Bound states of a waveguide junction with three leads

· · · ← A · ↑
· · · · B C D
· · E F G · ·
· · H I J · ·
K L M N O P Q
R S T · U · ↓
· · V · · · ·

The lettered columns are 3, 4, 3, 3, 4, 5 and 5 wide, and the rows, from the top, 3, 4, 4, 5, 5, 5 and 3 high. Each arrow continues its row or column to infinity. With hard walls, bound the eigenvalues λₙ of −∇² below the continuum.

Bounds are rounded outwards (lower ones down, upper ones up). Gaps and binding energies come from the printed numbers.

The leads are 3 and 5 wide, so the continuum's edge is π²/25 = 0.3947842. Cutting off the leads and separating these pieces, with Neumann conditions on all sides that aren't entirely wall, can only lower any level that lies below the edge:

piece | size | hard on | levels/π²
A | 4×3 | right, top | too high: (1/8)² + (1/6)² = 25/576
B | 4×4 | left | (1/8)² + 0 = 1/64; too high: (1/8)² + (1/4)² = 5/64
C | 5×4 | bottom, top | too high: 0 + (1/4)² = 1/16
D | 5×4 | right, bottom | (1/10)² + (1/8)² = 41/1600; too high: (3/10)² + (1/8)² = 169/1600
EFGHIJ | 10×9 | left, right | (1/10)² + 0 = 1/100; (1/10)² + (1/9)² = 181/8100; too high: (1/5)² + 0 = 1/25
KLRS | 7×10 | left, bottom, top | (1/14)² + (1/10)² = 37/2450; too high: (1/14)² + (1/5)² = 221/4900
MNO | 10×5 | no side | 0 + 0 = 0; (1/10)² + 0 = 1/100; too high: 0 + (1/5)² = 1/25
P | 5×5 | bottom, top | too high: 0 + (1/5)² = 1/25
Q | 5×5 | right, top | (1/10)² + (1/10)² = 1/50; too high: (1/10)² + (3/10)² = 1/10
TV | 3×8 | right, bottom | (1/6)² + (1/16)² = 73/2304; too high: (1/6)² + (3/16)² = 145/2304
U | 4×5 | left, right, bottom | too high: (1/4)² + (1/10)² = 29/400

With nine values below 1/25, at most nine levels lie there. Hard walls around EFGHIJMNO (10×14, with 37/2450 and 149/4900) and KLRS (7×10, with 149/4900) prove at least three.

Cut each lead off. A hard wall at the cut raises the levels. A Robin wall with the coefficient κ = √(t − ε), where t is that lead's threshold, can only lower any level that lies below the energy ε. With ε at the edge, finite elements (Lehmann–Goerisch from below, Ritz from above) bracket the count:

lead kept, in widths | Robin levels ≥ | hard levels ≤ | count | time
0 | 0.1323, 0.1869, 0.2655, 0.3273, 0.3629, 0.4169 | 0.1324, 0.1870, 0.2660, 0.3545, 0.4405 | 4 to 5 | 0.7 s
1/2 | 0.1323, 0.1869, 0.2658, 0.3461, 0.3701, 0.4112 | 0.1324, 0.1870, 0.2659, 0.3521, 0.4047 | 4 to 5 | 0.9 s
3/2 | 0.1323, 0.1869, 0.2658, 0.3492, 0.3756, 0.4021 | 0.1324, 0.1870, 0.2659, 0.3501, 0.3825, 0.4336 | 5 | 0.8 s

Putting ε at each level gives the lower bounds below, and trial tails that decay at the rate κ give the upper ones. Binding is the edge minus the upper bound.

n | widest lead's κ | lower | upper | binding/edge | gap/binding
1 | 0.5122 | 0.132314 | 0.132317 | 66.5% | 0.0011%
2 | 0.4558 | 0.186976 | 0.186978 | 52.6% | 0.00096%
3 | 0.359 | 0.265854 | 0.265858 | 32.7% | 0.0031%
4 | 0.2123 | 0.349663 | 0.349673 | 11.4% | 0.022%
5 | 0.1284 | 0.378275 | 0.378292 | 4.18% | 0.10%

So exactly five levels lie below the edge. The maps give the trial probabilities in percent (uncertified), with the sign of ψ, or ± where both signs matter.

n = 1, with under 1% in the leads:
 ·  ·  ·  · <1  ·  ·
 ·  ·  ·  · <1 <1 <1
 ·  ·  1  5  3  ·  ·
 ·  ·  8 26 15  ·  ·
<1  4  9 15 11 <1 <1
<1  2  1  · <1  ·  ·
 ·  · <1  ·  ·  ·  ·

n = 2, with under 1% in the leads:
  ·   ·   ·   ·  <1   ·   ·
  ·   ·   ·   ·  <1  <1  <1
  ·   ·  −1  −2  −2   ·   ·
  ·   ·  −1  −5  −4   ·   ·
 +5 +29 +10  <1  −1  <1  <1
 +5 +28  +7   ·  <1   ·   ·
  ·   ·  <1   ·   ·   ·   ·

n = 3, with under 1% in the leads:
  ·   ·   ·   ·  <1   ·   ·
  ·   ·   ·   ·  −1  <1  <1
  ·   ·  −4 −14 −10   ·   ·
  ·   ·  ±3 ±11  ±7   ·   ·
 −1  −1  +3 +14 +23  +3  <1
 −1  −3  <1   ·  +1   ·   ·
  ·   ·  <1   ·   ·   ·   ·

n = 4, with 5% in the leads:
  ·   ·   ·   ·  <1   ·   ·
  ·   ·   ·   ·  <1  <1  <1
  ·   ·  <1  +1  +2   ·   ·
  ·   ·  −5  ±3  +4   ·   ·
 +1  ±2 −15  −6 +18 +17 +12
 +3  +5  <1   ·  +1   ·   ·
  ·   ·  <1   ·   ·   ·   ·

n = 5, with 32% in the leads:
  ·   ·   ·   ·  <1   ·   ·
  ·   ·   ·   ·  <1  <1  <1
  ·   ·  <1  <1  <1   ·   ·
  ·   ·  +2  ±1  −3   ·   ·
 −1  ±1  +6  ±1  −7  +7 +35
 −1  −2  <1   ·  −1   ·   ·
  ·   ·  <1   ·   ·   ·   ·